Effective mass along ∇z from the ground state's density, in a body-centred tetragonal lattice with space group I4/mcm

In the infinite continuum, H = −∇² + (∇²√ρ)/√ρ has ground state √ρ, where

ρ = 1 − 0.6 C₁
C₁ = sin 2x sin y cos z − sin x sin 2y cos z

The coordinates are the phases of the reciprocal basis vectors, in which ∇² = ∂x² + ∂y² + 1.5∂z². For small k along ∇z the lowest band is φ|k|². Bound φ = m/m*, which is also a mean-field condensate's superfluid fraction at this density.

Bounds are rounded outwards (lower ones down, upper ones up). Percentages come from the printed numbers.

For periodic u, the state √ρ exp(iκ(z + u)) has energy κ²J, where J = ⟨ρ|∇(z + u)|²⟩ is a mean over the cell. The best u is exact to order κ², so φ = min J/1.5. Subdividing the cell proves 0.07 ≤ ρ ≤ 1.93, so φ ≥ 0.07. By Cauchy–Schwarz, any conserved current also gives a lower bound. A uniform one gives φ ≥ 1/⟨1/ρ⟩ ≥ 0.85, and straight streamlines (Leggett) the mean of each line's harmonic mean, φ ≥ 0.89. At fixed z, ρ averages to 1, so no u(z) improves on φ ≤ 1.

Any u has a residual r = ∇·ρ∇(z + u), and correcting it would lower J by exactly ⟨r (−∇·ρ∇)⁻¹ r⟩. Replacing ρ there by its extremes puts the minimum between J − R/0.07 and J − R/1.93, where R = ⟨r (−∇²)⁻¹ r⟩. These eight waves are needed, with −∇²f = tf:

wave | t | mean square
f₁ = sin 2x sin y sin z − sin x sin 2y sin z | 6.5 | 1/4
f₂ = sin 2z | 6 | 1/2
f₃ = cos x cos y sin 2z | 8 | 1/8
f₄ = cos 2x sin 2z + cos 2y sin 2z | 10 | 1/2
f₅ = cos 3x cos y sin 2z + cos x cos 3y sin 2z | 16 | 1/4
f₆ = cos 4x sin 2z + cos 4y sin 2z | 22 | 1/2
f₇ = cos 3x cos 3y sin 2z | 24 | 1/8
f₈ = cos 4x cos 2y sin 2z + cos 2x cos 4y sin 2z | 26 | 1/4

∇z·∇C₁ = −1.5 f₁. So u = 0 has r = 0.9 f₁ and R = 0.9²×(1/4)/6.5 ≈ 0.03115, giving 0.703 ≤ φ ≤ 0.990, which gains nothing from below. Next vary u in f₁.

−∇·(C₁∇f₁) = (3/4) f₂ − f₃ − (5/8) f₄ + 2 f₅ − (11/8) f₆ − 3 f₇ + (13/8) f₈

With coefficient c₁, J = 1.5 − 0.45 c₁ + 1.625 c₁². Near its minimum, u = 0.14 f₁ has J ≈ 1.4689 and
r = −0.01 f₁ + 0.063 f₂ − 0.084 f₃ − 0.0525 f₄ + 0.168 f₅ − 0.1155 f₆ − 0.252 f₇ + 0.1365 f₈.
Then R ≈ 0.00184 (its largest parts being 24% from f₅, 18% from f₇ and 18% from f₂), so 0.961 ≤ φ ≤ 0.979. The best u has the symmetry of ∇z·∇ρ, and all such waves up to a cutoff give:

symmetrized waves in u | J/1.5 ≤ | φ ≥ | φ ≤ | width/(1 − φ) | time
2 with t ≤ 6.5 | 0.980 | 0.964 | 0.979 | 67% | 1 ms
5 with t ≤ 14 | 0.979 | 0.966 | 0.979 | 58% | 0.8 ms
12 with t ≤ 24 | 0.9780 | 0.9746 | 0.9779 | 15% | 0.8 ms
27 with t ≤ 40 | 0.97776 | 0.97681 | 0.97773 | 4.1% | 7 ms
61 with t ≤ 66.5 | 0.97766 | 0.97752 | 0.97766 | 0.63% | 3 ms
135 with t ≤ 114.5 | 0.977643 | 0.977622 | 0.977643 | 0.094% | 12 ms
302 with t ≤ 198.5 | 0.9776400 | 0.9776378 | 0.9776400 | 0.0098% | 16 ms
607 with t ≤ 316 | 0.97763966 | 0.97763943 | 0.97763965 | 0.00098% | 47 ms

So 1.02287177 ≤ m*/m ≤ 1.02287201. Second order in ρ − 1 gives 1 − 0.03115/1.5, which is provably too high, by about 7.1% of 1 − φ. Along ∇x, φ lies in [0.9618, 0.9619], so that direction is heavier.

Changing the modulation gives:

ρ | second order | certified φ
1 − 0.3 C₁ | 0.9948 | [0.9947, 0.9948]